Ground state of 9 logarithmic charges on the interval (0, 1) beside 2 fixed charges

9 classical unit charges move on the interval (0, 1), with the pair energy −ln|x − x′|. Each also has the energy U(x) = −ln|x| − 5 ln|x − 1|, from a charge 1 fixed at 0 and a charge 5 fixed at 1. Find the lowest energy E₀, and how close small clusters come to it from below.

Bounds are rounded outwards (lower ones down, upper ones up). Gaps come from the printed bounds.

With the order fixed, every term is convex, so the energy lies above its tangent plane and a stationary point is that sector's minimum. Following Stieltjes, let y = Π(x − x_i). The force on x_i from the other mobile charges is y″/(2y′), and must equal U′ = −1/x − 5/(x − 1). So (x² − x)y″ + (12x − 2)y′ vanishes at all 9 zeros of y, and is a multiple of y. The leading power fixes the factor as 180.

The operator acts as x ↦ 12x − 2, x² ↦ 26x² − 6x, x³ ↦ 42x³ − 12x², x⁴ ↦ 60x⁴ − 20x³, x⁵ ↦ 80x⁵ − 30x⁴, x⁶ ↦ 102x⁶ − 42x⁵, x⁷ ↦ 126x⁷ − 56x⁶, x⁸ ↦ 152x⁸ − 72x⁷, x⁹ ↦ 180x⁹ − 90x⁸. Matching powers from the top, each coefficient is the one before times −45/14, −4/3, −28/39, −21/50, −1/4, −10/69, −6/77, −1/28, −1/90, so y is proportional to the shifted Jacobi polynomial 690690x⁹ − 2220075x⁸ + 2960100x⁷ − 2125200x⁶ + 892584x⁵ − 223146x⁴ + 32340x³ − 2520x² + 90x − 1, with zeros at 0.019, 0.064, 0.131, 0.218, 0.321, 0.435, 0.555, 0.677, 0.796.

The energy needs only symmetric functions. The discriminant Π(x_i − x_j)² is 2⁶·3³·5⁻¹³·7⁻⁹·11⁻⁹·13⁻¹¹·17⁷·23⁻¹¹, while |y(0)| = 2⁻¹·3⁻¹·5⁻¹·7⁻¹·11⁻¹·13⁻¹·23⁻¹ and |y(1)| = 3⁻¹·5⁻¹·7⁻¹·17·23⁻¹. So
E₀ = −2 ln 2 + 4.5 ln 3 + 12.5 ln 5 + 10.5 ln 7 + 5.5 ln 11 + 6.5 ln 13 − 8.5 ln 17 + 11.5 ln 23,
which lies between 85.943956 and 85.943957.

Cluster bounds, for comparison. Averaging over all subsets of m charges, E is 72/(m(m − 1)) times the mean energy of a subset in the weaker field tU, with t = (m − 1)/8. The same equation gives a subset's minimum, here for some of the m. The last column is the gap per pair, relative to the unit coupling.
m | t | polynomial | best positions | minimum | factor | lower bound | gap
2 | 1/8 | 28x² − 20x + 1 | 0.054, 0.66 | 1.626612 | 36 | 58.558 | 76%
3 | 1/4 | 112x³ − 120x² + 30x − 1 | 0.039, 0.319, 0.714 | 5.87044 | 12 | 70.445 | 43%
4 | 3/8 | 36176x⁴ − 51680x³ + 22440x² − 3080x + 77 | 0.032, 0.196, 0.458, 0.742 | 12.67230 | 6 | 76.033 | 28%
6 | 5/8 | … | 0.024, 0.107, 0.24, 0.407, 0.591, 0.773 | 34.07773 | 12/5 | 81.786 | 12%
8 | 7/8 | … | 0.021, 0.073, 0.155, 0.261, 0.384, 0.518, 0.655, 0.79 | 66.0061113 | 9/7 | 84.865 | 3.0%